What does it cost to align the spins of Pt⁵⁰⁺?

Pt⁵⁰⁺ (nickel-like platinum) has 28 electrons and a fixed nucleus, with H = Σᵢ(−½∇ᵢ² − 78/rᵢ) + W (continuum, nonrelativistic, atomic units), where W sums 1/rᵢⱼ over 378 pairs. Bound the lowest energy E(S) at total spin S = 0, 2, 4, 6, 8, 9, 10, 13 and 14, and compare it with the ground state's, E₀.

Bounds, including those on the percentage cost of full polarization, are rounded outwards (lower ones down, upper ones up). Gaps and percentages come from the printed numbers.

The Hartree–Fock determinant [Ar] 3d¹⁰ ¹S gives E₀ ≤ −15497. A multiplet of spin S or more has a component with 14 + S electrons up and 14 − S down, which fill levels separately. Without W, shell n holds n² of each at −3042/n²:

S | up, by shell | down, by shell | Σ 1/(2n²) | E(S) ≥
0 | 1 + 4 + 9 | 1 + 4 + 9 | 3 | −18252
2 | 1 + 4 + 9 + 2 | 1 + 4 + 7 | 425/144 | −17957
4 | 1 + 4 + 9 + 4 | 1 + 4 + 5 | 209/72 | −17661
6 | 1 + 4 + 9 + 6 | 1 + 4 + 3 | 137/48 | −17365
8 | 1 + 4 + 9 + 8 | 1 + 4 + 1 | 101/36 | −17069
9 | 1 + 4 + 9 + 9 | 1 + 4 | 89/32 | −16922
10 | 1 + 4 + 9 + 10 | 1 + 3 | 43/16 | −16351
13 | 1 + 4 + 9 + 13 | 1 | 77/32 | −14640
14 | 1 + 4 + 9 + 14 | 0 | 31/16 | −11788

This already excludes S ≥ 13 for the ground state. Smearing the 28 electrons to Gaussians of width s lowers their repulsion, and their difference from a screening charge (charges q shaped like exp(−r²/a²)) has a positive Coulomb energy. Dropping that square gives Onsager's inequality W ≥ Σᵢu(rᵢ) − D, with u(r) = maxₛ[Σq erf(r/√(a² + s²))/r − 1/(√(2π)s)] and D = ΣΣqq′/√(π(a² + a′²)). That leaves independent electrons, whose lowest levels we add up. In −½∇² − 78/r + u with no condition on the spin, (q, a) = (2, 0.02), (6.9, 0.06), (19, 0.16) gives D ≤ 2674.30 and, per electron, the lower bounds 1s² −2739.84, 2s² −542.36, 2p⁶ −526.98, 3s² −197.77, 3p⁶ −190.61, 3d¹⁰ −177.27, so E₀ ≥ −13038.18 − 2674.30 ≥ −15713.

Refitting the screening for each S, and taking a determinant of that spin, brackets each excitation energy:

S | determinant | E(S) ≤ | E(S) ≥ | E(S) − E₀
0 | [Ar] 3d¹⁰ | −15497 | −15713 | 0 to 216
2 | [Ar] 3d⁸ 4s 4p | −15345 | −15554 | 0 to 368
4 | [Ar] 3d⁶ 4s 4p³ | −15185 | −15385 | 112 to 528
6 | [Ne] 3s² 3p⁵ 3d⁵ 4s 4p³ 4d² | −14998 | −15189 | 308 to 715
8 | [Ne] 3s² 3p³ 3d⁵ 4s 4p³ 4d⁴ | −14797 | −14978 | 519 to 916
9 | [Ne] 3s 3p³ 3d⁵ 4s 4p³ 4d⁵ | −14689 | −14865 | 632 to 1024
10 | 1s² 2s² 2p⁵ 3s 3p³ 3d⁵ 4s 4p³ 4d⁵ 4f | −14238 | −14403 | 1094 to 1475
13 | 1s² 2s 2p³ 3s 3p³ 3d⁵ 4s 4p³ 4d⁵ 4f⁴ | −12835 | −12962 | 2535 to 2878
14 | 1s 2s 2p³ 3s 3p³ 3d⁵ 4s 4p³ 4d⁵ 4f⁵ | −10127 | −10227 | 5270 to 5586

Here are the certificates for four of these rows. For S = 2, (q, a) = (1.7, 0.019), (5.8, 0.053), (15.1, 0.14), (5.3, 0.28) and D ≤ 2512.85 (the unrounded sum of self-energies near 60.7, 253, 650, 40.0 and cross terms near 198, 205, 36.2, 660, 122, 288). For S = 4, (q, a) = (1.7, 0.019), (5.9, 0.052), (13.5, 0.14), (6.8, 0.3) and D ≤ 2403.06 (the unrounded sum of self-energies near 60.7, 267, 519, 61.5 and cross terms near 204, 183, 43.4, 602, 149, 313). For S = 9, (q, a) = (1.7, 0.019), (5.6, 0.053), (9.1, 0.12), (11.5, 0.31) and D ≤ 2172.36 (the unrounded sum of self-energies near 60.7, 236, 275, 170 and cross terms near 191, 144, 71.0, 438, 231, 355). For S = 14, (q, a) = (2.4, 0.034), (8.4, 0.11), (17.1, 0.28) and D ≤ 1640.65 (the unrounded sum of self-energies near 67.6, 256, 417 and cross terms near 198, 164, 539). Lower bounds on the filled levels:

subshell | S = 2 | S = 4 | S = 9 | S = 14
1s | 1↑ 1↓ −2748.73 | 1↑ 1↓ −2753.44 | 1↑ 1↓ −2768.21 | 1↑ −2846.65
2s | 1↑ 1↓ −549.75 | 1↑ 1↓ −555.15 | 1↑ 1↓ −566.62 | 1↑ −602.27
2p | 3↑ 3↓ −534.69 | 3↑ 3↓ −540.11 | 3↑ 3↓ −552.20 | 3↑ −594.38
3s | 1↑ 1↓ −201.93 | 1↑ 1↓ −205.03 | 1↑ −211.78 | 1↑ −222.95
3p | 3↑ 3↓ −195.03 | 3↑ 3↓ −198.33 | 3↑ −205.52 | 3↑ −218.41
3d | 5↑ 3↓ −182.36 | 5↑ 1↓ −186.31 | 5↑ −194.47 | 5↑ −209.54
4s | 1↑ −102.63 | 1↑ −103.77 | 1↑ −106.32 | 1↑ −109.78
4p | 1↑ −99.53 | 3↑ −100.73 | 3↑ −103.42 | 3↑ −107.36
4d | empty | empty | 5↑ −98.49 | 5↑ −102.73
4f | empty | empty | empty | 5↑ −96.43

So E(2) ≥ −13040.18 − 2512.85 ≥ −15554, E(4) ≥ −12981.70 − 2403.06 ≥ −15385, E(9) ≥ −12692.58 − 2172.36 ≥ −14865 and E(14) ≥ −8585.60 − 1640.65 ≥ −10227. As −15385 > −15497, every ground state of Pt⁵⁰⁺ has S ≤ 3. S = 2 is not excluded: its determinant is 152 above the best one, but its gap is 209. Between neighbouring rows the bounds prove E(6) < E(8), E(9) < E(10), E(10) < E(13) and E(13) < E(14).

Each gap, split by evaluating the steps in the determinant, against its exchange energy X (uncertified):

S | gap | smearing loss | dropped square | the rest | X | gap/X
0 | 216 | 96 | 118 | 2 | 234 | 0.92
2 | 209 | 93 | 113 | 3 | 226 | 0.92
4 | 200 | 89 | 109 | 2 | 220 | 0.91
6 | 191 | 85 | 105 | 1 | 217 | 0.88
8 | 181 | 79 | 100 | 2 | 216 | 0.84
9 | 176 | 77 | 98 | 1 | 216 | 0.81
10 | 165 | 71 | 92 | 2 | 210 | 0.79
13 | 127 | 54 | 72 | 1 | 199 | 0.64
14 | 100 | 37 | 61 | 2 | 181 | 0.55

From S = 0 to 14 the antiparallel pairs, which no Fermi hole keeps apart, go from 196 to 0, and the smearing loss from 41% to 20% of X. Full polarization costs between 34.0% and 35.6% of the total binding energy.